Alignment of BeBr₂ in 4 GW/cm²

Treat BeBr₂ as a rigid linear rotor with B = 0.8355 GHz. A nonresonant laser of 4 GW/cm², polarized linearly, acts on its polarizability anisotropy of 4.5 Å³ (B3LYP/def2-TZVPPD). The coupling is 0.3163 GHz per Å³·GW/cm². In units of B, rounded, with constants dropped and nuclear spin ignored,

H = J² − 6.81 cos²θ,

where θ is the angle between axis and field. The angular momentum J has projection M = 1 on the field. Bound the lowest energy E in this sector, and its ⟨cos²θ⟩. All claims are about this model, not about experiment.

Bounds, including derived ones and the tabulated min U and max U, are rounded outwards (lower ones down, upper ones up). Slacks come from the printed numbers.

Put c = cos θ and write the state's θ dependence as (1 − c²)^(1/2)f(c). Then H takes f to −(1 − c²)f″ + 4cf′ + (2 − 6.81c²)f. Dropping the derivatives gives E ≥ −4.81, from c = −1. The field-free state f = 1 has ⟨c⟩ = 0 and ⟨c²⟩ = 0.2, so E ≤ 0.6380.

For f = exp(∫W dc) the local energy is

U = 2 − 6.81c² + 4cW − (1 − c²)(W′ + W²),

and Barta's inequalities put E between its least and greatest values on [−1, 1]. The least is concave in W, so finding a good polynomial W is a convex problem.

W = 1.5c gives U = 0.5 − 1.56c² + 2.25c⁴, with minima 0.230 at c = ±0.59.

W = 1.5972c − 0.305c³ gives U ≈ 0.4028 − 0.46005c² + 1.39034c⁴ − 1.06732c⁶ + 0.09303c⁸, with minima 0.3577 at c = ±0.47 and 0.3588 at c = ±1.

W = 1.61526c − 0.42757c³ + 0.1203c⁵ gives U ≈ 0.38474 − 0.060055c² + 0.395848c⁴ − 0.870021c⁶ + 0.674321c⁸ − 0.117345c¹⁰ + 0.014472c¹², with minima 0.38186 at c = ±0.34 and 0.38186 at c = ±0.81.

In the table, Ritz's upper bound uses a polynomial f of one degree more than W. Degree 25 gives E ≤ 0.38368516, which is 0.254 below the field-free state's energy. Slack is the distance from min U up to that bound, relative to 0.254. The moments are those of the dual optimum, an uncertified distribution on the lowest points of U.

degree of W | min U | slack | max U | Ritz | ⟨c²⟩ | time
1 | 0.22 | 64% | 1.19 | 0.3867 | 0.335 | 40 ms
3 | 0.357 | 11% | 0.420 | 0.3836913 | 0.294 | 60 ms
5 | 0.3818 | 0.74% | 0.422 | 0.38368516 | 0.283 | 90 ms
7 | 0.38340 | 0.11% | 0.3849 | 0.38368516 | 0.282 | 100 ms
9 | 0.383664 | 0.0083% | 0.3848 | 0.38368516 | 0.281 | 200 ms
11 | 0.3836823 | 0.0011% | 0.383712 | 0.38368516 | 0.281 | 400 ms

The state of degree 25 has ⟨c²⟩ = 0.281. Altogether 0.3836823 ≤ E ≤ 0.38368516, or about 0.3206 GHz for BeBr₂. Ritz's bound is at least as close as Barta's in every row.

E is concave in the coupling x = 6.81 of cos²θ, with slope −⟨cos²θ⟩. Lower bounds on either side (each from its own W), with the Ritz bound at x (rounded up), therefore enclose the slope. W of degree 1 gives E ≥ 1.12 at x = 3.81 and E ≥ −0.89 at 9.81, so (1.12 − 0.39)/3 ≤ ⟨cos²θ⟩ ≤ (0.39 + 0.89)/3, or 0.24 ≤ ⟨cos²θ⟩ ≤ 0.43. W of degree 3 gives E ≥ 0.642 at x = 5.81 and E ≥ 0.054 at 7.81, so (0.642 − 0.384)/1 ≤ ⟨cos²θ⟩ ≤ (0.384 − 0.054)/1, or 0.258 ≤ ⟨cos²θ⟩ ≤ 0.330. W of degree 11 gives E ≥ 0.392114 at x = 6.78 and E ≥ 0.375236 at 6.84, so (0.392114 − 0.383686)/0.03 ≤ ⟨cos²θ⟩ ≤ (0.383686 − 0.375236)/0.03, or 0.28093 ≤ ⟨cos²θ⟩ ≤ 0.28167.

Gaps and ratios use the printed bounds unless stated. Intermediate decimals and uncertified values are each rounded from full precision. The final lower bound is the table's at degree 11.